Combining N-representability conditions on a budget: 6 electrons in 7 orbitals of methylketene with its C3–O bond stretched to 1.35 Å

Methylketene (C₃H₄O, SMILES CC=C=O, with its heavy atoms numbered from the left), with its C3–O bond stretched from 1.17 to 1.35 Å. Its heavy atoms lie in the xy plane. Bond lengths in Å: C2–C3 1.29; C2–H8 1.08. We keep 6 electrons in 7 localized RHF/6-31G* orbitals, and freeze the other 24. Filled in the mean field: 1 = σ(C2–C3), 2 = σ(C2–H8), 3 = πz(C2–C3). Empty: 4 = π*(C3–O), 5 = πz*(C2–C3), 6 = σ*(C2–H8), 7 = σ*(C2–C3).

H = Σ h_pq E_pq + ½ Σ (pq|rs)(E_pq E_rs − δ_qr E_ps), where E_pq = a_p†a_q + b_p†b_q, and a and b annihilate up and down electrons. Our bounds are for this finite model, defined by these rounded integrals, with h_pq = h_qp, (pq|rs) = (qp|rs) = (rs|pq) and all others zero. Repulsion integrals under 12 were replaced by their mean field. All energies are in millihartree.
h11 = −3603, h22 = −3001, h33 = −2714, h44 = −2091, h55 = −2293, h66 = −2073, h77 = −2222, h12 = −129, h16 = −54, h17 = −133, h24 = 45, h26 = −336, h27 = −94, h35 = −152, h46 = −20, h47 = 15, h67 = −46
(11|11) = 771, (11|22) = 417, (11|33) = 543, (11|44) = 492, (11|55) = 518, (11|66) = 416, (11|77) = 702, (22|22) = 685, (22|33) = 397, (22|44) = 284, (22|55) = 385, (22|66) = 641, (22|77) = 455, (33|33) = 482, (33|44) = 398, (33|55) = 469, (33|66) = 389, (33|77) = 531, (44|44) = 553, (44|55) = 440, (44|66) = 274, (44|77) = 474, (55|55) = 492, (55|66) = 377, (55|77) = 527, (66|66) = 652, (66|77) = 456, (77|77) = 702
(12|12) = 18, (13|13) = 77, (14|14) = 41, (15|15) = 28, (16|16) = 18, (17|17) = 140, (23|23) = 20, (24|24) = 18, (25|25) = 22, (26|26) = 154, (27|27) = 23, (35|35) = 130, (36|36) = 13, (37|37) = 33, (45|45) = 16, (47|47) = 33, (56|56) = 16, (57|57) = 43, (67|67) = 24
(11|17) = −19, (11|24) = 17, (11|26) = 102, (11|27) = 35, (11|35) = −22, (11|46) = −17, (22|12) = 27, (22|16) = 27, (22|17) = 76, (22|24) = −63, (22|35) = 100, (22|46) = −19, (22|47) = −12, (33|26) = 81, (33|27) = 19, (33|46) = −17, (44|17) = −91, (44|24) = 37, (44|26) = 43, (44|27) = 24, (44|35) = −96, (55|17) = −16, (55|26) = 81, (55|27) = 16, (55|35) = −19, (55|46) = −17, (66|12) = 19, (66|16) = 20, (66|17) = 86, (66|24) = −57, (66|26) = −13, (66|35) = 102, (66|46) = −17, (77|17) = 12, (77|26) = 117, (77|27) = 24, (77|46) = −26
(12|14) = 14, (12|16) = 16, (12|17) = 13, (12|47) = −15, (12|67) = 14, (13|15) = −13, (13|23) = 12, (13|25) = 18, (13|56) = 13, (13|57) = 52, (14|47) = −34, (15|37) = 28, (16|67) = 17, (17|24) = −30, (17|26) = 36, (17|35) = 103, (17|46) = −12, (23|25) = 19, (23|36) = 14, (23|56) = 15, (24|35) = −32, (25|36) = 14, (25|56) = 16, (25|57) = 13, (26|35) = 35, (26|46) = −24, (27|67) = 19, (36|56) = 14

What is the best lower bound on the energy E of the lowest singlet that we can find, if the conditions that we add to P, Q and G may cost 1200 in all? The variational 2-RDM (two-electron reduced density matrix) lower bound, or bootstrap, is a semidefinite program. Its unknowns are the one- and two-body moments (expectation values), and it minimizes ⟨H⟩ under conditions that the true state meets. The moments that it finds, the minimizer, need not be those of any state. They can be taken real, and averaged over spin rotations and the changes of orbitals' signs that leave H unchanged. We start with the sum rules ⟨N⟩ = 6, ⟨E_pq N⟩ = 6⟨E_pq⟩ and ⟨S²⟩ = 0, and with ⟨O†O⟩ ≥ 0 for every O that removes two electrons (the P condition), adds two (Q) or moves one (G).

For orbital 1, say, α1 = a1†a1, β1 = b1†b1, α1′ = 1 − α1, n1 = E11, m1 = 2 − n1, S1 is its spin, and z1, s1 and d1 project on zero, single and double occupation. A configuration lists the number of electrons in each orbital. The upper bound comes from a truncated configuration-interaction (CI) trial state, here multireference CISD (up to two electrons moved from 2220000 or 2200200), at −11561.567. Its main configurations, with their weights rounded down, are 2220000 96.0%, 2200200 1.9%, 2020020 0.67%, 1210101 0.59%, 0220002 0.18%, 2111100 0.16%. We build several such states with the help of full CI, which is affordable here, and pick one with a small error. Full CI also guides the search, by showing how much is left to gain. Numbers are computed in floating point unless they are called proved. Proved bounds are rounded outwards. Unproved energies and gains can be off by 1 in their last digit, as we round them so that they add up. Working uses the printed numbers, an expectation value given without working uses the unrounded moments, and a 0 may be a small number rounded.

P, Q and G give −11567.820, which leaves a gap of 6.253. We show a few of the moments, rounded, in units of 10⁻⁵. We mostly pick ones that differ a lot from the trial state's, or that a test below depends on.
moment | meaning | trial state | minimizer
z1 | σ(C2–C3) empty | 261 | 435
m1m2 | holes in σ(C2–C3) times holes in σ(C2–H8) | 105 | 1149
m1n7 | holes in σ(C2–C3) times electrons in σ*(C2–C3) | 1497 | 2044
m3n7 | holes in πz(C2–C3) times electrons in σ*(C2–C3) | 756 | 1228
S1·S3 | spin correlation of σ(C2–C3) and πz(C2–C3) | −279 | −460
S3·S4 | spin correlation of πz(C2–C3) and π*(C3–O) | −9 | −246
E51E73 | electrons from σ(C2–C3) to πz*(C2–C3) and from πz(C2–C3) to σ*(C2–C3) | 631 | −2652
Against the trial state, the minimizer changes the terms of H that move no electrons by +8.78. Among the others, it saves most on moving two electrons from σ(C2–C3) and πz(C2–C3) to πz*(C2–C3) and σ*(C2–C3) (−3.61), then a pair from σ(C2–H8) to σ*(C2–H8) (−2.13), then a pair from σ(C2–C3) to π*(C3–O) (−1.68).
With K = n4 + n5 + n6 + n7 electrons excited, ⟨K(K − 1)⟩/⟨K⟩ would be 1 for double excitations alone. It is 1.04 in the trial state and 1.56 in the minimizer, whose excitations come in larger bunches.

Erdahl's T1 condition is ⟨O†O + OO†⟩ ≥ 0 for any sum O of products of three annihilators. The three-body terms cancel. T2 is like T1, but for products of a creator followed by two annihilators. The negative eigenvalues of the whole T1 matrix, over spin orbitals, add up to −9609 in those units, with most weight on products of the orbitals 256 (10%), 267 (8%), 134 (7%) and 236 (7%). Those of T2 add up to −51340, led by 3†26 (3%), 2†25 (2%), 2†23 (2%) and 1†26 (2%).

To find the numbered tests, we scan thousands of simple inequalities at the minimizer, and pick a few that it breaks, favouring short ones with a large estimated gain.

(1) The spin of σ(C2–C3) can't pair fully with πz(C2–C3) and σ*(C2–C3) at once. They have spin j ≤ 1, and its product with a spin ½ is at least −(j + 1)/2. So S1·(S3 + S7) ≥ −s1.
⟨s1 + S1·S3 + S1·S7⟩ = 613 + (−460) + (−375) = −222, which is impossible. The trial state gives 36.

(2) An odd number of electrons in σ(C2–C3), πz(C2–C3) and σ*(C2–C3) leaves a net spin. With Y = m1 + m3 − n7 − 1 and T = S1 + S3 + S7, Y + 2Tz is odd, so its square is at least 1, and averaging over rotations gives 3Y² + 4T² ≥ 3.
⟨Y²⟩ = ⟨1 − m1 − m3 + 3 n7 + 2 z1 + 2 z3 + 2 d7 + 2 m1m3 − 2 m1n7 − 2 m3n7⟩ = 100000 − 1483 − 5980 + 3(1342) + 2(435) + 2(2337) + 2(320) + 2(1197) − 2(2044) − 2(1228) = 98597
⟨T²⟩ = ⟨¾ s1 + ¾ s3 + ¾ s7 + 2 S1·S3 + 2 S1·S7 + 2 S3·S7⟩ = ¾(613) + ¾(1305) + ¾(702) + 2(−460) + 2(−375) + 2(231) = 757
⟨3Y² + 4T² − 3⟩ = 3(98597) + 4(757) − 300000 = −1181, which is impossible. The trial state gives 170.

(3) W = 2 S1·S7 + S1·S3 vanishes unless σ(C2–C3) has an unpaired electron. If only orbital 7 has one too, W ≥ −3/2, and if only 3 has, W ≥ −¾. If both have, W is ¾ in the quartet and −¾ ± ½√3 in the doublets. So, rounding down, W ≥ −(13/8) s1.
⟨(13/8) s1 + 2 S1·S7 + S1·S3⟩ = (13/8)(613) + 2(−375) + (−460) ≈ −214, which is impossible. The trial state gives 85.

(4) This tests the spins and occupations of σ(C2–C3), πz(C2–C3) and σ*(C2–C3) with the T2 operators u = b1†a1a3, v = b7†a3a7 and w = b6†a3a6, writing (u,v) for ⟨u†v + vu†⟩.
(u,u) = ⟨α1β1′α3 + α1′β1α3′⟩ = ⟨½ m1 − z1 + ⅔ S1·S3⟩ = ½(1483) − 435 + ⅔(−460) ≈ −0.2, which is already impossible
(v,v) = ⟨α3α7β7′ + α3′α7′β7⟩ = ⟨½ n7 − d7 + ⅔ S3·S7⟩ = ½(1342) − 320 + ⅔(231) = 505
(w,w) = ⟨α3α6β6′ + α3′α6′β6⟩ = ⟨½ n6 − d6 + ⅔ S3·S6⟩ = ½(1872) − 849 + ⅔(−86) ≈ 29.7
(u,v) = ⟨a1†b7†b1a7⟩ = ⟨−⅔ S1·S7⟩ = −⅔(−375) = 250
(u,w) = ⟨a1†b6†b1a6⟩ = ⟨−⅔ S1·S6⟩ = −⅔(98) ≈ −65
(v,w) = ⟨−a6†b7†b6a7⟩ = ⟨⅔ S6·S7⟩ = ⅔(24) = 16
For O = 4u − 2v + w, (O,O) = 16(−0.2) + 4(505) + 29.7 − 16(250) + 8(−65) − 4(16) = −2537.5, which is impossible. The trial state gives 386.

T2′ extends T2 by letting each of its two squares add its own single annihilators, on any of the same orbitals, to O. Braces limit O to some orbitals. Three sets in braces give the orbitals for each of O's three factors. Doublet or quartet limits O to that spin. We can ask that a few orbitals have a positive reduced density matrix, with only the electron numbers and spins that the other orbitals can complete. Its higher moments are new unknowns, shared with any other condition on those orbitals.
A condition's cost is its number of Lagrange multipliers: one for an equation or inequality, and r(r + 1)/2 for each spin block with r rows, which makes 3724 for P, Q and G. Its least eigenvalue is that of its matrix at the current minimizer, in the moments' units, with a row for each distinct product of operators. Its gain is the rise in the bound when we add it and solve again. A density matrix has a row for each allowed state. Higher moments are chosen to make the least eigenvalue as large as possible, even where kept conditions share them.
These are the candidates, each tried on its own. Some come from the tests. The others are of types drawn at random, with any orbitals picked from many choices for a large estimated gain, at this minimizer or at the one with another candidate added.
condition | cost | least eigenvalue | gain
(a) T2 on {5,6} | 39 | −44 | 0.016
(b) T2′ on {1,5} | 81 | −86 | 0.020
(c) density matrix of {1,3,7} | 105 | −7.5 | 0.768
(d) T2 on {1,6,7}†{3}{1,6,7} | 216 | −133 | 0.348
(e) T1 on {1,3,5,7} | 220 | −95 | 0.128
(f) T2 on {2,4,6}†{2,4}{3,5} | 378 | −321 | 0.662
(g) doublet T2 on {1,2,6,7}†{6}{1,2,4,6} | 406 | −241 | 0.681
(h) T1 on {1,6,7}{1,2,4,6}{1,2,4,6} | 650 | −185 | 0.925

Do the gains add? We try some pairs.
conditions | cost | sum of their gains | gain together
(a) and (b) | 120 | 0.036 | 0.042
(a) and (f) | 417 | 0.678 | 0.681
(a) and (g) | 445 | 0.697 | 0.686
(a) and (h) | 689 | 0.941 | 0.927
(b) and (c) | 186 | 0.788 | 0.768
(b) and (d) | 297 | 0.368 | 0.348
(b) and (h) | 731 | 0.945 | 1.130
(c) and (d) | 321 | 1.116 | 0.768
(d) and (g) | 622 | 1.029 | 0.851
(d) and (h) | 866 | 1.273 | 1.337
(e) and (g) | 626 | 0.809 | 0.760
(e) and (h) | 870 | 1.053 | 1.456
Of these pairs, (c) and (d) overlap most, by 0.348. (e) and (h) help each other most, by 0.403.

These are all the combinations that fit the budget and leave no room for another candidate.
conditions | cost | sum of their gains | gain together
(a), (b), (c), (d), (e) and (f) | 1039 | 1.942 | 1.526
(a), (b), (c), (d), (e) and (g) | 1067 | 1.961 | 1.313
(a), (b), (c), (d) and (h) | 1091 | 2.077 | 1.601
(a), (b), (c), (e) and (h) | 1095 | 1.857 | 1.754
(a), (b), (c), (f) and (g) | 1009 | 2.147 | 1.607
(a), (b), (d), (f) and (g) | 1120 | 1.727 | 1.177
(a), (b), (e), (f) and (g) | 1124 | 1.507 | 1.080
(a), (b), (f) and (h) | 1148 | 1.623 | 1.587
(a), (b), (g) and (h) | 1176 | 1.642 | 1.376
(a), (c), (d), (f) and (g) | 1144 | 2.475 | 1.608
(a), (c), (e), (f) and (g) | 1148 | 2.255 | 1.702
(a), (c), (f) and (h) | 1172 | 2.371 | 2.042
(a), (c), (g) and (h) | 1200 | 2.390 | 1.772
(a), (d), (e) and (h) | 1125 | 1.417 | 1.601
(b), (c), (d), (f) and (g) | 1186 | 2.479 | 1.608
(b), (c), (e), (f) and (g) | 1190 | 2.259 | 1.702
(b), (d), (e) and (h) | 1167 | 1.421 | 1.603
(c), (d), (e) and (h) | 1191 | 2.169 | 1.748
We keep (a), (c), (f) and (h). Adding up the separate gains would have chosen (b), (c), (d), (f) and (g), and lost 0.434.

The gap is now 4.211. What is still wrong with the minimizer? The unit is now 10⁻⁴.
moment | meaning | trial state | minimizer
d7 | σ*(C2–C3) doubly occupied | 23 | 30
m3n6 | holes in πz(C2–C3) times electrons in σ*(C2–H8) | 20 | 122
n5n6 | electrons in πz*(C2–C3) times electrons in σ*(C2–H8) | 19 | 104
S1·S5 | spin correlation of σ(C2–C3) and πz*(C2–C3) | 15 | 21
E62² | a pair from σ(C2–H8) to σ*(C2–H8) | −1641 | −1727
Against the trial state, the minimizer changes the terms of H that move no electrons by +7.49. Among the others, it saves most on moving a pair from σ(C2–H8) to σ*(C2–H8) (−1.33), then a pair from πz(C2–C3) to πz*(C2–C3) (−1.15), then a pair from σ(C2–C3) to σ*(C2–C3) (−1.10).
⟨K(K − 1)⟩/⟨K⟩ is 1.44, against 1.04 in the trial state.

The negative eigenvalues of T1 add up to −513, led by 236 (15%), 356 (5%), 157 (4%) and 126 (4%). Those of T2 add up to −2596, led by 5†26 (4%), 3†35 (3%), 6†26 (3%) and 5†35 (2%).

(5) The spin of πz*(C2–C3) can couple to σ(C2–C3) only while that holds one electron, and S1·S5 is −¾ in a singlet and ¼ in a triplet. So S1·S5 ≤ ¼ s1.
⟨¼ s1 − S1·S5⟩ = ¼(70) − 21 = −3.5, which is impossible. The trial state gives 2.8.

(6) The spin of σ*(C2–C3) can't pair fully with σ(C2–C3) and πz*(C2–C3) at once. They have spin j ≤ 1. So S7·(S1 + S5) ≥ −s7.
⟨s7 + S1·S7 + S5·S7⟩ = 72 + (−41) + (−37) = −6, which is impossible. The trial state gives 2.8.

Leaving out each addition in turn would lose 0.000, 0.621, 0.457 and 0.608. So T2 on {5,6} could now be dropped. For comparison, P, Q and G would leave 2.355 with all of T1 at a cost of 6958, or 0.697 with all of T2′ at a cost of 74781.

For the conditions that we kept, the Lagrange multipliers write H as a constant plus terms with nonnegative expectation values (a sum-of-squares certificate, too long to print). Rounding them and the trial state, checking in exact arithmetic and rounding the result outwards proves −11565.778 ≤ E ≤ −11561.566.
Evaluating the certificate in the trial state shows where the remaining gap is, rounded so as to add up: 0.486 in P, 0.407 in Q, 2.286 in G, 0.222 in the density matrix of {1,3,7}, 0.263 in T2 on {2,4,6}†{2,4}{3,5} and 0.547 in T1 on {1,6,7}{1,2,4,6}{1,2,4,6}. The other condition has under 0.001. Full CI gives −11562.140, so 0.573 of the gap is the trial state's own error.